The vorticity at which a superconducting ring nucleates in a non-uniform field

The linearized Ginzburg–Landau operator H = (−i∇ − A)² acts on the continuum ring 1/2 < r < 1, with ψ = 0 at r = 1/2 and ∂ψ/∂r = 0 at r = 1. The field is B = 2 + 12r², in the hole too, so A_φ = r + 3r³. Which angular factor e^(imφ) has the lowest level E, and what is E?

Bounds are rounded outwards (lower ones down, upper ones up). Gaps come from the printed numbers.

The enclosed flux is Φ = r² + 3r⁴ quanta, and sector m has the potential (m − Φ)²/r². Since 0.4375 ≤ Φ ≤ 4, any m < 0 or m > 4 has a higher potential everywhere than the nearer of those two, and can't be lowest. Put r = 1/2 + ½x and call the radial function f(x). For f > 0 obeying the boundary conditions, a sector's lowest level lies within the range of Hf/f (Barta). When its numerator and denominator are expanded in x^j(1 − x)^(n − j), with n the larger degree, Hf/f is a weighted mean of the ratios of their coefficients. Numerical solutions suggest separating the sectors at 9.

m = 2: Hf = [−(256 + 512x + 256x²)f″ − (256 + 256x)f′ + (625 − 1000x − 700x² + 280x³ + 814x⁴ + 648x⁵ + 276x⁶ + 72x⁷ + 9x⁸)f]/(64 + 128x + 64x²), with f′(1) = 0.
  f = x(182 − 91x + 68x² − 164x³ + 140x⁴ − 53x⁵ + 10x⁶), f′ = 182 − 182x + 204x² − 656x³ + 700x⁴ − 318x⁵ + 70x⁶,
  Hf/f = (102486 + 96997x + 308180x² − 589856x³ + 218536x⁴ + 260065x⁵ − 163494x⁶ − 35144x⁷ − 298x⁸ + 9191x⁹ + 1240x¹⁰ + 456x¹¹ + 204x¹² + 243x¹³ + 90x¹⁴)/(11648 + 17472x + 4352x² − 7616x³ − 7680x⁴ + 4032x⁵ + 2816x⁶ − 2112x⁷ + 640x⁸).
The ratios are 102486/11648 ≈ 8.80, 1531801/180544 ≈ 8.48, 10895367/1291456 ≈ 8.44, 47978974/5647296 ≈ 8.50, 144399628/16852416 ≈ 8.57, 312332772/36277568 ≈ 8.61, 499834668/58056512 ≈ 8.61, 601848448/70135360 ≈ 8.58, 549371040/64254144 ≈ 8.55, 379530176/44423808 ≈ 8.54, 195866816/22821120 ≈ 8.58, 73294848/8451328 ≈ 8.67, 18766848/2134784 ≈ 8.79, 2928640/329728 ≈ 8.88, 208896/23552 ≈ 8.87, all below 9.

m = 0: Hf = [−(256 + 256x)f″ − 256f′ + (49 + 231x + 477x² + 571x³ + 435x⁴ + 213x⁵ + 63x⁶ + 9x⁷)f]/(64 + 64x).
  f = x(8 − 4x − 4x² + 3x³), f′ = 8 − 8x − 12x² + 12x³,
  Hf/f = (10632 + 1652x − 9592x² + 1883x³ − 19x⁴ − 889x⁵ − 375x⁶ + 273x⁷ + 351x⁸ + 153x⁹ + 27x¹⁰)/(512 + 256x − 512x² − 64x³ + 192x⁴).
The ratios are 10632/512 ≈ 20.77, 107972/5376 ≈ 20.08, 483716/24832 ≈ 19.48, 1260459/66496 ≈ 18.96, 2116074/114432 ≈ 18.49, 2388804/132416 ≈ 18.04, 1830232/104576 ≈ 17.50, 932864/55872 ≈ 16.70, 298624/19456 ≈ 15.35, 53248/4032 ≈ 13.21, 4096/384 ≈ 10.67, all above 9.

m = 1: Hf = [−(256 + 512x + 256x²)f″ − (256 + 256x)f′ + (81 − 360x + 4x² + 664x³ + 910x⁴ + 648x⁵ + 276x⁶ + 72x⁷ + 9x⁸)f]/(64 + 128x + 64x²).
  f = x(18 − 9x − 4x² + 3x³), f′ = 18 − 18x − 12x² + 12x³,
  Hf/f = (16818 + 8151x − 9300x² + 1311x³ + 9308x⁴ + 830x⁵ − 2512x⁶ − 1050x⁷ + 354x⁸ + 459x⁹ + 180x¹⁰ + 27x¹¹)/(1152 + 1728x − 256x² − 896x³ + 128x⁴ + 192x⁵).
The ratios are 16818/1152 ≈ 14.60, 193149/14400 ≈ 13.41, 997200/80384 ≈ 12.41, 3059376/264640 ≈ 11.56, 6213056/571264 ≈ 10.88, 8803120/849600 ≈ 10.36, 8923520/889088 ≈ 10.04, 6506240/655424 ≈ 9.93, 3358720/334080 ≈ 10.05, 1171712/112384 ≈ 10.43, 248832/22528 ≈ 11.05, 24576/2048 ≈ 12.00, all above 9.

m = 3: Hf = [−(256 + 512x + 256x²)f″ − (256 + 256x)f′ + (1681 − 1640x − 1404x² − 104x³ + 718x⁴ + 648x⁵ + 276x⁶ + 72x⁷ + 9x⁸)f]/(64 + 128x + 64x²).
  f = x(22 − 11x + 23x² − 48x³ + 49x⁴ − 36x⁵ + 18x⁶ − 4x⁷), f′ = 22 − 22x + 69x² − 192x³ + 245x⁴ − 216x⁵ + 126x⁶ − 32x⁷,
  Hf/f = (12918 + 15829x + 66007x² − 196644x³ + 246857x⁴ − 99726x⁵ − 61960x⁶ + 53728x⁷ − 5136x⁸ − 2043x⁹ + 287x¹⁰ + 1952x¹¹ + 225x¹² − 132x¹³ − 126x¹⁴ − 36x¹⁵)/(1408 + 2112x + 1472x² − 832x³ − 1536x⁴ + 896x⁵ − 320x⁶ − 256x⁷ + 640x⁸ − 256x⁹).
The ratios are 12918/1408 ≈ 9.17, 209599/23232 ≈ 9.02, 1644003/178880 ≈ 9.19, 7979576/851136 ≈ 9.38, 26430501/2793984 ≈ 9.46, 63152782/6692416 ≈ 9.44, 112795488/12068864 ≈ 9.35, 154013869/16669184 ≈ 9.24, 162668240/17763584 ≈ 9.16, 133125256/14595264 ≈ 9.12, 83690336/9165376 ≈ 9.13, 39601456/4318272 ≈ 9.17, 13614464/1477504 ≈ 9.21, 3206784/346688 ≈ 9.25, 465408/49920 ≈ 9.32, 32000/3328 ≈ 9.62, all above 9.

m = 4: Hf = [−(256 + 512x + 256x²)f″ − (256 + 256x)f′ + (3249 − 2280x − 2108x² − 488x³ + 622x⁴ + 648x⁵ + 276x⁶ + 72x⁷ + 9x⁸)f]/(64 + 128x + 64x²).
  f = x(4 − 2x + 6x² − 7x³ + 2x⁴), f′ = 4 − 4x + 18x² − 28x³ + 10x⁴,
  Hf/f = (5828 − 15106x + 41734x² − 28527x³ + 474x⁴ + 8616x⁵ + 2740x⁶ − 1706x⁷ − 1744x⁸ − 222x⁹ + 102x¹⁰ + 81x¹¹ + 18x¹²)/(256 + 384x + 384x² + 192x³ − 384x⁴ − 192x⁵ + 128x⁶).
The ratios are 5828/256 ≈ 22.77, 54830/3456 ≈ 15.87, 260216/21504 ≈ 12.10, 840143/81472 ≈ 10.31, 2014131/208704 ≈ 9.65, 3624312/379200 ≈ 9.56, 4850296/498752 ≈ 9.72, 4781584/476352 ≈ 10.04, 3435184/326592 ≈ 10.52, 1760128/156224 ≈ 11.27, 612096/49344 ≈ 12.40, 129024/9216 ≈ 14.00, 12288/768 ≈ 16.00, all above 9.

So the ground state has m = 2. Polynomials fitted to flatten Hf/f about the numerical energies, checked exactly, for it and for m = 3, which lies about 0.594 higher:
degree | E ≥ | E ≤ | m = 3 level ≥ | ≤ | E's gap/splitting | seconds
3 | 7 | 18 | 7 | 35 | 19 | 0.009
4 | 5.8 | 14.6 | 4 | 19 | 15 | 0.01
6 | 8.52 | 8.88 | 8.85 | 9.78 | 0.61 | 0.02
8 | 8.676 | 8.707 | 9.248 | 9.325 | 0.052 | 0.03
11 | 8.69139 | 8.69171 | 9.2849 | 9.2861 | 5.4e-4 | 0.04
15 | 8.69154606 | 8.69154667 | 9.2854824 | 9.2854851 | 1.0e-6 | 0.06

The candidate sectors' lowest levels are about 15.719 (m = 0), 10.795 (m = 1), 8.6915 (m = 2), 9.2855 (m = 3) and 12.438 (m = 4).

The lowest sector as B is scaled:
factor | m | lower | upper
0.3 | 1 | 7.6615 | 7.6616
0.55 | 1 | 7.8513 | 7.8514
0.85 | 2 | 8.2719 | 8.2720
1 | 2 | 8.6915 | 8.6916
1.1 | 3 | 9.1573 | 9.1574